5 spin-polarized fermions with Coulomb and harmonic forces in 3D

In the 3D continuum (ħ = 1), 5 spin-polarized fermions have H = Σ pᵢ²/2 + Σ (−1/rᵢⱼ + 2rᵢⱼ²), with 10 pairs. Bound the lowest energy E at zero total momentum.

Final and intermediate bounds are rounded outwards (lower ones down, upper ones up), with their coefficients rounded in the safe direction. Gaps come from the printed numbers.

1. Hall and Post's identity. At zero total momentum Σ pᵢ² = Σ (pᵢ − pⱼ)²/5, so H is 2/5 of a sum over pairs of h = −∇² − 5/(2r) + 5r². All 10 pairs are odd in r.

2. A Coulomb envelope. Positive powers of r are convex in 1/r, so they lie above their tangents, and −∇² − g/r ≥ −g²/(2ℓ + 2)² at angular momentum ℓ.
Touching at r = 0.87, h ≥ −∇² + 11.3535 − 9.08503/r ≥ 11.3535 − 9.08503²/16 ≥ 6.194 for odd pairs.
So E ≥ 4·6.194 ≥ 24.77.

3. Local energies. If φu > 0 and Q = r(h − ε)(φu)/φ ≥ 0, then h ≥ ε at that angular momentum, by Barta's inequality. The polynomial u is the series solution of Q = 0, cut off and rounded down.
Odd pairs are lowest at ℓ = 1.
ε = 8.07, φ = r·exp(−1.1r − 0.89r²): Q = −ru″ − (4 − 2.2r − 3.56r²)u′ + (1.9 − 0.38r − 3.916r² + 1.8316r³)u.
Then u = 1 + 0.475r gives Q ≥ 1.567r − 2.406r² − 0.0285r³ + 0.8700r⁴ ≥ r(r − 0.9712)²(1.6613 + 0.8700r), term by term.
ε = 8.15, φ = r·exp(−1.5r − 0.89r²): Q = −ru″ − (4 − 3r − 3.56r²)u′ + (3.5 − 1.5r − 5.34r² + 1.8316r³)u.
Then u = 1 + 0.875r + 0.418r² gives Q ≥ 0.0075r + 0.4335r² − 0.4918r³ − 0.6295r⁴ + 0.7656r⁵ ≥ r²(r − 0.82)²(0.626 + 0.7656r), term by term.
ε = 8.21, φ = r·exp(−1.9r − 0.89r²): Q = −ru″ − (4 − 3.8r − 3.56r²)u′ + (5.1 − 2.92r − 6.764r² + 1.8316r³)u.
Then u = 1 + 1.275r + 0.8427r² + 0.2641r³ gives Q ≥ 0.0005r + 0.00049r² + 1.1044r³ − 1.3154r⁴ − 0.24289r⁵ + 0.48372r⁶ ≥ r³(r − 1.135)²(0.85515 + 0.48372r), term by term.
The first polynomial gives E ≥ 4·8.07 = 32.28, and the last E ≥ 4·8.21 = 32.84.

4. A trial state. Fill the unit oscillator's orbitals, labelled by Cartesian quanta: (0,0,0) (1,0,0) (0,1,0) (0,0,1) (2,0,0) for all spins parallel. The pair distribution follows from the form factors ⟨a|e^(ik·r)|b⟩, quoted without e^(−x/2), where x = k²/2. Each mode contributes the Laguerre polynomial Lₙ(y) on the diagonal, and the squared modulus (m!/n!)y^(n−m)[Lₘ^(n−m)(y)]² between m < n quanta, with y half the square of that component of k. The squared form factors between different orbitals average to x/3 for (0,0,0)(1,0,0), (0,0,0)(0,1,0), (0,0,0)(0,0,1); x²/10 for (0,0,0)(2,0,0); x²/15 for (1,0,0)(0,1,0), (1,0,0)(0,0,1), (0,1,0)(0,0,1); 2x/3 − 0.4x² + x³/14 for (1,0,0)(2,0,0); x³/70 for (0,1,0)(2,0,0), (0,0,1)(2,0,0).
Averaged over directions, the square of the diagonal form factors' sum is 25 − 50x/3 + 62x²/15 − 17x³/35 + x⁴/36.
Exchange removes the sum of all squared moduli, 5 + 1.4x² − 3x³/35 + x⁴/36.
Halving the rest, Σ⟨e^(ik·rᵢⱼ)⟩ = (10 − 25x/3 + 41x²/30 − x³/5)e^(−x). By Fourier transformation, xʲe^(−x) adds to ⟨rˢ⟩ the Gaussian's value times (−s/2)(1 − s/2)…(j − 1 − s/2).
In Σ⟨1/rᵢⱼ⟩ the powers of x count as 1, 1/2, 3/4, 15/8 times √(2/π), which gives (10 − 25/6 + 1.025 − 3/8)·√(2/π) ≥ 5.1729.
In Σ⟨rᵢⱼ²⟩ the powers of x count as 1, −1, 0, 0 times 3, which gives (10 + 25/3)·3 = 55.
No particle can lose a quantum, so the centre of mass is in its ground state, and the relative motion has the oscillator energy 5 + 6 = 11, half of it kinetic.

5. The upper bound. Stretching that state by t gives ⟨H⟩ ≤ 11/(2t²) − 5.1729/t + 110t². At t = 0.45, E ≤ 37.95.

Result: 32.84 ≤ E ≤ 37.95. Relative to the trial state's kinetic energy, (11/2)/0.45² ≈ 27.2, the gaps are 48.5% (Coulomb envelope), 20.8% (first polynomial) and 18.8% (last polynomial). The pair's numerical solution, which guided each ε, would give 33.00 (uncertified).

Second case. 5 spin-polarized fermions have H = Σ pᵢ²/2 + Σ (−1/rᵢⱼ + 8rᵢⱼ²), with 10 pairs.

1. Hall and Post's identity. At zero total momentum Σ pᵢ² = Σ (pᵢ − pⱼ)²/5, so H is 2/5 of a sum over pairs of h = −∇² − 5/(2r) + 20r². All 10 pairs are odd in r.

2. A Coulomb envelope.
Touching at r = 0.63, h ≥ −∇² + 23.814 − 12.50188/r ≥ 23.814 − 12.50188²/16 ≥ 14.045 for odd pairs.
So E ≥ 4·14.045 = 56.18.

3. Local energies.
Odd pairs are lowest at ℓ = 1.
ε = 17.8, φ = r·exp(−1.6r − 1.7r²): Q = −ru″ − (4 − 3.2r − 6.8r²)u′ + (3.9 − 3.36r − 10.88r² + 8.44r³)u.
Then u = 1 + 0.975r gives Q ≥ 3.562r − 7.526r² − 2.168r³ + 8.229r⁴ ≥ r(r − 0.647)²(8.480 + 8.229r), term by term.
ε = 18.13, φ = r·exp(−2.8r − 1.7r²): Q = −ru″ − (4 − 5.6r − 6.8r²)u′ + (8.7 − 8.97r − 19.04r² + 8.44r³)u.
Then u = 1 + 2.175r + 2.213r² + 1.126r³ gives Q ≥ 0.0025r + 0.01095r² + 5.9871r³ − 10.909r⁴ − 2.7614r⁵ + 9.5034r⁶ ≥ r³(r − 0.73)²(11.1 + 9.5034r), term by term.
ε = 18.19, φ = r·exp(−3.4r − 1.7r²): Q = −ru″ − (4 − 6.8r − 6.8r²)u′ + (11.1 − 12.75r − 23.12r² + 8.44r³)u.
Then u = 1 + 2.775r + 3.692r² + 2.864r³ + 1.344r⁴ gives Q ≥ 0.0025r + 0.00915r² + 0.0042r³ + 11.446r⁴ − 15.635r⁵ − 6.9012r⁶ + 11.343r⁷ ≥ r⁴(r − 0.911)²(13.76 + 11.343r), term by term.
ε = 18.243, φ = r·exp(−4.1r − 1.7r²): Q = −ru″ − (4 − 8.2r − 6.8r²)u′ + (13.9 − 18.053r − 27.88r² + 8.44r³)u.
Then u = 1 + 3.475r + 5.874r² + 6.166r³ + 4.385r⁴ + 2.120r⁵ + 0.6327r⁶ gives Q ≥ 0.0045r + 0.010025r² + 0.011078r³ + 0.012982r⁴ + 0.000275r⁵ + 3.5182r⁶ − 7.7042r⁷ + 0.25312r⁸ + 5.3399r⁹ ≥ r⁶(r − 0.68)²(7.51 + 5.3399r), term by term.
The first polynomial gives E ≥ 4·17.8 = 71.2, and the last E ≥ 4·18.243 ≥ 72.97.

4. A trial state. As in the last case.

5. The upper bound. Stretching that state by t gives ⟨H⟩ ≤ 11/(2t²) − 5.1729/t + 440t². At t = 0.32, E ≤ 82.61.

Result: 72.97 ≤ E ≤ 82.61. Relative to the trial state's kinetic energy, (11/2)/0.32² ≈ 53.7, the gaps are 49.2% (Coulomb envelope), 21.2% (first polynomial) and 18.0% (last polynomial). The pair's numerical solution would give 73.07 (uncertified).